An electron in a hexagonal nanocrystal with 13 facets

In nm, the crystal is cut out by z ≤ 1, x − z ≤ 2 and 2x + z ≤ 3, with their images under rotations by 60° about z. Bound the lowest eigenvalue λ of the continuum −∇² with hard walls, and the confinement energy 38.1λ/m meV for an effective mass of m = 0.2 electron masses.

Bounds are rounded outwards (lower ones down, upper ones up). Gaps, percentages and energies in meV come from the printed bounds.

facet | copies | corners | area | distance from (0, 0, 0) | copies×area/distance
z = 1 | 1 | (−1, −√3/3, 1), (0, −2√3/3, 1), (1, −√3/3, 1), (1, √3/3, 1), (0, 2√3/3, 1), (−1, √3/3, 1) | 2√3 | 1 | 2√3
x − z = 2 | 6 | (0, 0, −2), (5/3, 5√3/9, −1/3), (5/3, −5√3/9, −1/3) | 25√6/27 | √2 | 50√3/9
2x + z = 3 | 6 | (5/3, −5√3/9, −1/3), (5/3, 5√3/9, −1/3), (1, √3/3, 1), (1, −√3/3, 1) | 16√15/27 | 3√5/5 | 160√3/27

The volume is 2√3/3 + 100√3/27 + 32√3/9 = 214√3/27, and a ball of that volume has a lower level (Faber–Krahn), so λ ≥ 4.473. A trial state that is constant on scaled copies of the surface gives λ ≤ π²Σ(area/distance)/(3×volume) ≈ π²×23.351/(3×13.728), at most 5.596.

The section at height z has the area S = 8√3 + 8√3 z + 2√3 z² for −2 ≤ z ≤ −1/3 and 9√3/2 − 3√3 z + √3 z²/2 for −1/3 ≤ z ≤ 1. By Faber–Krahn in the plane it costs at least V = (2.4048255…)²π/S, so the lowest level of −f″ + Vf is a lower bound. With each slab's least V, integrate −f″ + Vf = 4.02f downwards from f(1) = 0:

down to z | largest S | V ≥ | −f′/f
0.8 | 4.192 | 4.33 | 5.02
0.6 | 4.988 | 3.64 | 2.46
0.4 | 5.854 | 3.10 | 1.52
0.2 | 6.790 | 2.67 | 0.950
0 | 7.794 | 2.33 | 0.505
−0.2 | 8.868 | 2.04 | 0.089
−0.4 | 9.623 | 1.88 | −0.345
−0.6 | 8.868 | 2.04 | −0.809
−0.8 | 6.790 | 2.67 | −1.30
−1 | 4.988 | 3.64 | −1.86
−1.2 | 3.464 | 5.24 | −2.55
−1.4 | 2.217 | 8.19 | −3.42
−1.6 | 1.247 | 14.5 | −3.95
−1.8 | 0.5543 | 32.7 | 0.670
−2 | 0.1386 | 131 | 11.1

With no node, λ ≥ 4.02. Among states even under x → −x and y → −y, Liu's Crouzeix–Raviart bound (9567 faces) puts the first two levels above 4.42 and 9.02. Given the second, Lehmann–Goerisch turns each Ritz upper bound into a lower one, here with polynomials on 51 tetrahedra:

degree | functions | lower | upper | gap/upper | time
2 | 64 | 4.64 | 4.91 | 5.5% | 20 ms
3 | 219 | 4.774 | 4.787 | 0.27% | 30 ms
4 | 524 | 4.7804 | 4.7824 | 0.042% | 70 ms
6 | 1788 | 4.78145 | 4.78173 | 0.0059% | 0.4 s

With 4.78145 ≤ λ ≤ 4.78173, the energy is 910.866 to 910.920 meV, of which Faber–Krahn proves 94% and the slices 84%. The lowest level that is odd under x → −x lies in [9.2256, 9.2334], by the same method, so it is 846.5 to 848.1 meV higher.